Slowest relaxation of exchange of quanta between equally spaced levels

N particles react by
A + C ⇌ 2B, k = 2 forward, 8 back
A + D ⇌ B + C, k = 1 forward, 1 back
A + E ⇌ B + D, k = 1 forward, 2 back
A + E ⇌ 2C, k = 4 forward, 2 back
A + F ⇌ B + E, k = 1 forward, 2 back
A + F ⇌ C + D, k = 1 forward, 1 back
B + D ⇌ 2C, k = 8 forward, 2 back
B + E ⇌ C + D, k = 2 forward, 1 back
B + F ⇌ C + E, k = 4 forward, 2 back
B + F ⇌ 2D, k = 3 forward, 3 back
C + E ⇌ 2D, k = 1 forward, 2 back
C + F ⇌ D + E, k = 2 forward, 4 back
D + F ⇌ 2E, k = 1 forward, 1 back
at rates k·nn′/N, or k·n(n − 1)/N for like reactants. Bound the master equation's least nonzero decay rate Δ, over all compositions, as N → ∞.

All bounds are rounded outwards (lower ones down, upper ones up). The percentage width comes from the printed bounds.

Write dp/dt = −Hp/N. Detailed balance holds at A:B:C:D:E:F = 2:1:2:1:1:1, so H is similar to a sum of positive terms hᵢⱼ, one for each pair of particles. It conserves n(B) + 2n(C) + 3n(D) + 4n(E) + 5n(F). Two particles: H = [[2,−16], [−2,16]] on AC,BB; H = [[1,−1], [−1,1]] on AD,BC; H = [[5,−2,−4], [−1,10,−4], [−4,−8,8]] on AE,BD,CC; H = [[2,−2,−1], [−1,4,−1], [−1,−2,2]] on AF,BE,CD; H = [[7,−2,−6], [−4,3,−4], [−3,−1,10]] on BF,CE,DD; H = [[2,−4], [−2,4]] on CF,DE; H = [[1,−2], [−1,2]] on DF,EE; and H = 0 on any other pair. So a pair term has norm 18.

Upper bounds. The fractions obey a′ = −2ac − ad − 5ae − 2af + 8b² + bc + 2bd + 2be + 2c² + cd, b′ = 4ac + ad + ae + af − 16b² − bc − 10bd − 4be − 7bf + 2c² + cd + 2ce + 3d², c′ = −2ac + ad + 8ae + af + 8b² − bc + 16bd + 2be + 4bf − 8c² − 2cd − 3ce − 2cf + 2d² + 4de, d′ = −ad + ae + af + bc − 10bd + 2be + 6bf + 2c² − 2cd + 2ce + 2cf − 10d² − 4de − df + e², e′ = −5ae + af + 2bd − 4be + 4bf + 2c² + cd − 3ce + 2cf + 2d² − 4de + 2df − 2e², f′ = −2af + 2be − 7bf + cd + 2ce − 2cf + 3d² + 4de − df + e². Near an equilibrium, linear observables are eigenfunctions up to an error of order 1/√N, so each nonzero eigenvalue x of the linearized dynamics is at least Δ. Among the species present, its matrix is minus the Jacobian. For absent species it is instead minus the rate matrix of one such particle in that background, which counts as lost when a reaction leaves two of them. A search for equilibria with low x gave these examples. By composition A:B:C:D:E:F,
1:0:0:0:0:0 has [[0,0,0,0,0,0], [0,0,0,0,0,0], [0,0,2,0,0,0], [0,0,0,1,0,0], [0,0,0,0,5,0], [0,0,0,0,0,2]], x²(x − 1)(x − 2)²(x − 5) = 0, so Δ ≤ 1.
0:0:0:0:0:1 has [[2,0,0,0,0,0], [0,7,0,0,0,0], [0,0,2,0,0,0], [0,0,0,1,0,0], [0,0,0,0,0,0], [0,0,0,0,0,0]], x²(x − 1)(x − 2)²(x − 7) = 0, so Δ ≤ 1.
1:2:16:32:128:512 has [[1728,−368,−96,−19,1,2], [−736,4496,−354,−189,−25,13], [−1536,−2832,1732,−641,−92,23], [−608,−3024,−1282,1717,−165,−13], [128,−1600,−736,−660,701,−105], [1024,3328,736,−208,−420,80]]/691, so Δ ≤ 1.459.
2:1:2:1:1:1 has [[12,−22,−6,−2,8,4], [−11,55,−18,0,−2,5], [−6,−36,44,−22,−16,−2], [−1,0,−11,41,−6,−11], [4,−2,−8,−6,28,−12], [2,5,−1,−11,−12,16]]/8, x²(512x⁴ − 12544x³ + 109000x² − 398858x + 516975) = 0, so Δ ≤ 3.172.
1:1:4:4:8:16 has [[84,−44,−19,−5,3,2], [−44,220,−39,−19,−5,6], [−76,−156,131,−57,−14,3], [−20,−76,−57,147,−11,−11], [24,−40,−28,−22,69,−21], [32,96,12,−44,−42,21]]/34, so Δ ≤ 2.359.

Lower bounds. H² sums products of pair terms that coincide (≥ 0), share one particle (T) or are disjoint (R ≥ 0). If T + tR ≥ κH for n particles and some fixed t, averaging over the n-subsets of N particles gives T + tR(n − 3)/(N − 3) ≥ κH(N − 2)/(n − 2). For large N the left side is at most H², so Δ ≥ κ/(n − 2). For n = 3, κ is the least generalized eigenvalue away from the zero mode. On the worst classes of connected states on which H acts:
AAD,ABC,BBB: H = [[2,−1,0], [−2,3,−48], [0,−2,48]], T = [[2,−3,48], [−6,69,−1584], [4,−66,1536]], κ² − 33κ + 30 = 0, κ = (33 − √969)/2
AAE,ABD,ACC,BBC: H = [[10,−2,−4,0], [−2,11,−4,−2], [−8,−8,12,−16], [0,−1,−4,18]], T = [[50,−12,−36,68], [−12,23,−8,10], [−72,−16,88,−176], [34,5,−44,98]], 59κ³ − 748κ² + 2037κ − 1086 = 0, κ = 0.7059
AAF,ABE,ACD,BBD,BCC: H = [[4,−2,−1,0,0], [−2,9,−1,−4,−4], [−2,−2,5,−16,−2], [0,−1,−2,36,−4], [0,−4,−1,−16,10]], T = [[8,−14,−5,24,10], [−14,44,5,−104,−14], [−10,10,18,−328,46], [6,−26,−41,840,−108], [10,−14,23,−432,66]], 203κ⁴ − 5807κ³ + 23792κ² + 12003κ − 48586 = 0, κ = −1.422
ACF,ADE,BBF,BCE,BDD,CCD: H = [[6,−4,−16,−2,0,−2], [−2,10,0,−1,−4,−4], [−2,0,30,−2,−6,0], [−1,−1,−8,8,−4,−2], [0,−1,−6,−1,30,−4], [−1,−4,0,−2,−16,12]], T = [[25,−30,−272,22,152,−12], [−15,60,64,0,−96,−22], [−34,16,546,−52,−258,32], [11,0,−208,48,−40,−8], [19,−24,−258,−10,618,−94], [−6,−22,128,−8,−376,104]], κ = 0.8999
AFF,BEF,CDF,CEE,DDE: H = [[4,−2,−1,0,0], [−2,11,−1,−4,−6], [−2,−2,5,−2,−8], [0,−4,−1,8,−4], [0,−3,−2,−2,18]], T = [[8,−18,−5,10,20], [−18,66,7,−34,−56], [−10,14,25,4,−116], [10,−34,2,42,−44], [10,−28,−29,−22,196]], 208κ⁴ − 4295κ³ + 25641κ² − 43398κ + 17402 = 0, κ = 0.5824
CFF,DEF,EEE: H = [[4,−4,0], [−4,5,−6], [0,−1,6]], T = [[8,−12,24], [−12,20,−48], [4,−8,24]], κ² − 6κ + 4 = 0, κ = 3 − √5
DFF,EEF: H = [[2,−2], [−2,2]], T = [[2,−2], [−2,2]], κ = 1
That proves nothing.
For n = 4, t = 1, κ is the least generalized eigenvalue away from the zero mode. On the worst classes of connected states on which H acts:
AAAD,AABC,ABBB: H = [[3,−1,0], [−3,5,−48], [0,−4,48]], T + R = [[6,−6,48], [−18,146,−1680], [12,−140,1632]], κ² − 36κ + 64 = 0, κ = 18 − 2√65
AAAF,AABE,AACD,ABBD,ABCC,BBBC: H = [[6,−2,−1,0,0,0], [−3,14,−1,−4,−4,0], [−3,−2,8,−16,−2,0], [0,−2,−4,37,−4,−3], [0,−8,−2,−16,14,−48], [0,0,0,−1,−4,51]], T + R = [[24,−28,−10,24,10,0], [−42,138,10,−128,−50,204], [−30,20,54,−392,32,144], [18,−64,−98,950,−108,−66], [30,−100,32,−432,300,−2208], [0,34,12,−22,−184,1926]], κ = −0.1740
CFFF,DEFF,EEEF: H = [[6,−4,0], [−6,6,−6], [0,−2,6]], T + R = [[24,−24,24], [−36,42,−54], [12,−18,30]], κ² − 9κ + 12 = 0, κ = (9 − √33)/2
That proves nothing.

Lower bounds on Δ as n grows. Knabe's version uses only the n-particle gap ε and the pair term's norm, and the other columns are κ/(n − 2):
n | largest matrix | gap ε of H ≥ | Knabe (ε − 18)/(n − 2) | t = 0 | t = 1 | t = 100 | seconds
3 | 6 | 2.957 | none | fails (≈ −1.4) | fails (≈ −1.4) | fails (≈ −1.4) | 0.07
4 | 12 | 3.916 | none | fails (≈ −0.23) | fails (≈ −0.087) | 0.718 | 0.1
5 | 20 | 4.877 | none | 0.228 | 0.430 | 0.845 | 0.2
7 | 49 | 6.804 | none | 0.641 | 0.883 | 0.883 | 0.5
10 | 141 | 9.705 | none | 0.899 | 0.914 | 0.914 | 2

So 0.914 ≤ Δ ≤ 1, a width of 8.6% of the upper bound. A worst state (uncertified) at n = 10, t = 100 has mean composition ≈0:≈0:4:2:14:80%, against 0:0:0:0:0:100% for the nearest tied best equilibrium above.